Gap of an XYZ ferromagnet at its factorizing field on the breathing pyrochlore lattice

Spins ½ sit on the breathing pyrochlore lattice (each site has 3 up-tetrahedron bonds and 3 down-tetrahedron bonds). H sums a term h over the bonds: P + 2Q on up-tetrahedron bonds and (1/2)P + (1/2)Q on down-tetrahedron bonds, where P projects on 3|↑↑⟩ − 5|↓↓⟩ and Q on the singlet. Bound the least nonzero level Δ in the limit of large tori.

All bounds are rounded outwards (lower ones down, upper ones up). The percentage width comes from the printed bounds.

In Pauli matrices, h = 3/4 − (49/68)XX′ − (19/68)YY′ − (1/4)ZZ′ − (2/17)(Z + Z′) on up-tetrahedron bonds and h = 1/4 − (4/17)XX′ − (1/68)YY′ − (1/17)(Z + Z′) on down-tetrahedron bonds. The two uniform products of |↑⟩ ± (√15/5)|↓⟩ have zero energy, and overlap by 1/4 per site.

Upper bounds. Call one ground state's spin 0 and the orthogonal spin 1. Then h on up-tetrahedron bonds gives 01 the energy 49/34 and 11 the energy 2/17, with amplitude −19/34 for 01 ↔ 10 and −√15/17 for 01 ↔ 11; h on down-tetrahedron bonds gives 01 the energy 8/17 and 11 the energy 1/17, with amplitude −1/34 for 01 ↔ 10 and −√15/34 for 01 ↔ 11. Waves of a few flips become orthogonal to both ground states on large tori. One flip spread evenly over all sites costs 3 × 15/17 + 3 × 15/34 = 135/34. The normalized uniform waves of one flip, two on up-tetrahedron bonds and two on down-tetrahedron bonds have the matrix [[135/34,−3√10/17,−3√10/34], [−3√10/17,110/17,0], [−3√10/34,0,178/17]], whose lowest level gives Δ ≤ 3.85. Bloch waves of all configurations within 1, 2, 3 moves of one flip (16, 96, 662 per cell, 0.2 s) give 3.85, 3.83, 3.82, and 92.3% of the best one's weight is on single flips. Allowing up to 4 moves gains nothing in the first 3 digits.

Lower bounds come from H² ≥ γH. In H², products of disjoint bonds are ≥ 0, and adjacent ones obey {h,h′} ≥ −c(h + h′), with c set by the worse parity sector of three spins:
down-tetrahedron then down-tetrahedron, on ↑↑↑, ↓↓↑, ↓↑↓, ↑↓↓: h + h′ = [[18,−15,0,−15], [−15,42,−17,0], [0,−17,34,−17], [−15,0,−17,42]]/68, {h,h′} = [[81,−195,255,−195], [−195,425,−357,257], [255,−357,289,−357], [−195,257,−357,425]]/2312, c = 2/17
down-tetrahedron then up-tetrahedron, on ↓↑↑, ↑↓↑, ↑↑↓, ↓↓↓: h + h′ = [[35,−17,0,−30], [−17,85,−68,0], [0,−68,77,−15], [−30,0,−15,75]]/68, {h,h′} = [[306,−731,803,−630], [−731,1156,−884,765], [803,−884,612,−885], [−630,765,−885,1250]]/2312, c = 0.2250 ≤ 0.225
up-tetrahedron then up-tetrahedron, on ↓↑↑, ↑↓↑, ↑↑↓, ↓↓↓: h + h′ = [[43,−34,0,−15], [−34,68,−34,0], [0,−34,43,−15], [−15,0,−15,50]]/34, {h,h′} = [[612,−1462,1381,−885], [−1462,2312,−1462,1020], [1381,−1462,612,−885], [−885,1020,−885,1250]]/1156, c = 0.5260 ≤ 0.526
Also h ≤ h² ≤ 2h on up-tetrahedron bonds and h² = (1/2)h on down-tetrahedron bonds. So the weakest bonds, the up-tetrahedron ones, are left with γ = 1 − 4 × 0.526 − 6 × 0.225 ≈ −2.5, which proves nothing.

Knabe's argument squares the star of bonds at each site, which counts each adjacent pair once and each h² twice. The star of 6 has gap ≥ 0.465. Then the weakest bonds, the up-tetrahedron ones, are left with γ = 0.465 + 0.465 − 2 ≈ −1.1, which proves nothing.
The triangles of bonds have gap 26/17 or 13/17. Square each instead, correct the count of h², and pay c for the adjacent pairs left over. Then the weakest bonds, the down-tetrahedron ones, are left with γ = 2 × 13/17 − 1/2 − 6 × 0.225 ≈ −0.32, which proves nothing.

A semidefinite program instead splits H² − γH, sharing out its nearby products and each P and Q among clusters so that every cluster's operator is ≥ 0:
clusters added | shapes so far | unknown weights | Δ ≥ | seconds
three connected sites | 3 | 8 | 0.549 | 0.05
a site with its neighbours and all their mutual bonds | 4 | 28 | 1.26 | 0.2
loops of 3 and 6 sites | 5 | 36 | 1.91 | 0.2
all connected sets of 4 | 13 | 88 | 1.91 | 0.3
all connected sets of 5 | 29 | 316 | 2.77 | 1
two loops with a common bond, up to 7 sites | 31 | 368 | 3.21 | 1
Without the products of disjoint bonds, the last row would give 1.20.

So 3.21 ≤ Δ ≤ 3.82, a width of 16% of the upper bound.